Quantum Max Cut on a truncated tetrahedron, with weights

On 12 qubits, hᵢⱼ = (1 − SWAPᵢⱼ)/2 projects on a singlet. Bound the top eigenvalue λ of Σ w hᵢⱼ over the 18 edges:
w = 2 on 1–11, 1–12, 2–3, 2–4, 3–4, 5–6, 5–7, 6–7, 8–9, 8–10, 9–10, 11–12
w = 1 on 1–2, 3–9, 4–5, 6–12, 7–8, 10–11

Bounds are rounded outwards (lower ones down, upper ones up). Percentages come from the printed bounds, and the share of λ that the matching achieves is rounded down.

Any state's score bounds λ from below. A maximum cut, {1,4,7,9,10,12} | {2,3,5,6,8,11}, misses 1–12, 2–3, 5–6, 9–10, and scores 22/2 as a product state. Singlets on the matching 1–11, 2–4, 3–9, 5–7, 6–12, 8–10 leave 1/4 on the other edges, and score 10 + 20/4 = 15.

From above, a star of d edges has Σh ≤ (d+1)/2, so the positive parts of 2⟨h⟩ − 1 form a fractional matching. Its dual, yᵢ + yⱼ ≥ w with y = 1 on every vertex, gives λ ≤ (30 + 12)/2 = 21.

Squares of Hermitian operators are nonnegative, and expand by h² = h and {hᵢⱼ, hᵢₖ} = (hᵢⱼ + hᵢₖ − hⱼₖ)/2. Images are under the 24 symmetries generated by (3 4)(5 9)(6 10)(7 8)(11 12), (1 2)(3 11)(4 12)(5 6)(9 10) and (1 3 10)(2 9 11)(4 8 12)(5 7 6).
  (9 − 6h₁,₂ − 4(h₁,₁₁ + h₁,₁₂))² = 81 − 48h₁,₂ − 36(h₁,₁₁ + h₁,₁₂) − 12(h₂,₁₁ + h₂,₁₂) − 8h₁₁,₁₂, weight 3, 12 images
  (3 − 2(h₁,₁₁ + h₁,₁₂ + h₁₁,₁₂))² = 9 − 6(h₁,₁₁ + h₁,₁₂ + h₁₁,₁₂), weight 56, 4 images
The weighted sum is ≥ 0, with constant 12×3×81 + 4×56×9 = 4932. Dropping non-edges, each coefficient of −h should reach 288w:
  1–2, 3–9, 4–5, 6–12, 7–8, 10–11: 2×3×48 = 288
  12 edges like 1–11: 2×3×36 + 3×8 + 56×6 = 576
So λ ≤ 4932/288 = 17.125.

Diagonalization certifies 15.74474 ≤ λ ≤ 15.74475. Measured from the lower end, the stars are 33% off and these squares 8.8%. At level k of a hierarchy, a semidefinite program finds the best sum of squares of degree-k polynomials in Paulis or swaps:
  Pauli level 1 (5 moments): λ ≤ 21.0001, 33% off
  swap level 1 (82 moments): λ ≤ 16.3794, 4.0% off
  Pauli level 2 (82 moments, 0.1 s): λ ≤ 15.9050, 1.0% off
  swap level 1 plus products of two edges (305 moments, 0.4 s): λ ≤ 15.74565, 0.0058% off

Uncertified ⟨h⟩ at swap level 1 (in brackets, the top eigenstate), for one edge of each symmetry class: 0.77 (0.71) on 1–2, 0.49 (0.48) on 1–11.

Total spin 6 scores 0. For each lower total spin S, the top eigenvalue, and its bound from swap level 1 with ⟨hS²⟩ = S(S+1)⟨h⟩ imposed:
  S = 5, irrep [11,1], dimension 12 − 1 = 11: 4; bound 4.576
  S = 4, irrep [10,2], dimension 66 − 12 = 54: 7.857; bound 8.872
  S = 3, irrep [9,3], dimension 220 − 66 = 154: 11.280; bound 12.325
  S = 2, irrep [8,4], dimension 495 − 220 = 275: 14.106; bound 14.790
  S = 1, irrep [7,5], dimension 792 − 495 = 297: 15.070; bound 16.017
  S = 0, irrep [6,6], dimension 924 − 792 = 132: 15.745; bound 16.375
Only S = 0 and 1 have bounds reaching λ.

By the printed squares alone, the matching achieves 15/17.125 ≥ 87.5% of λ.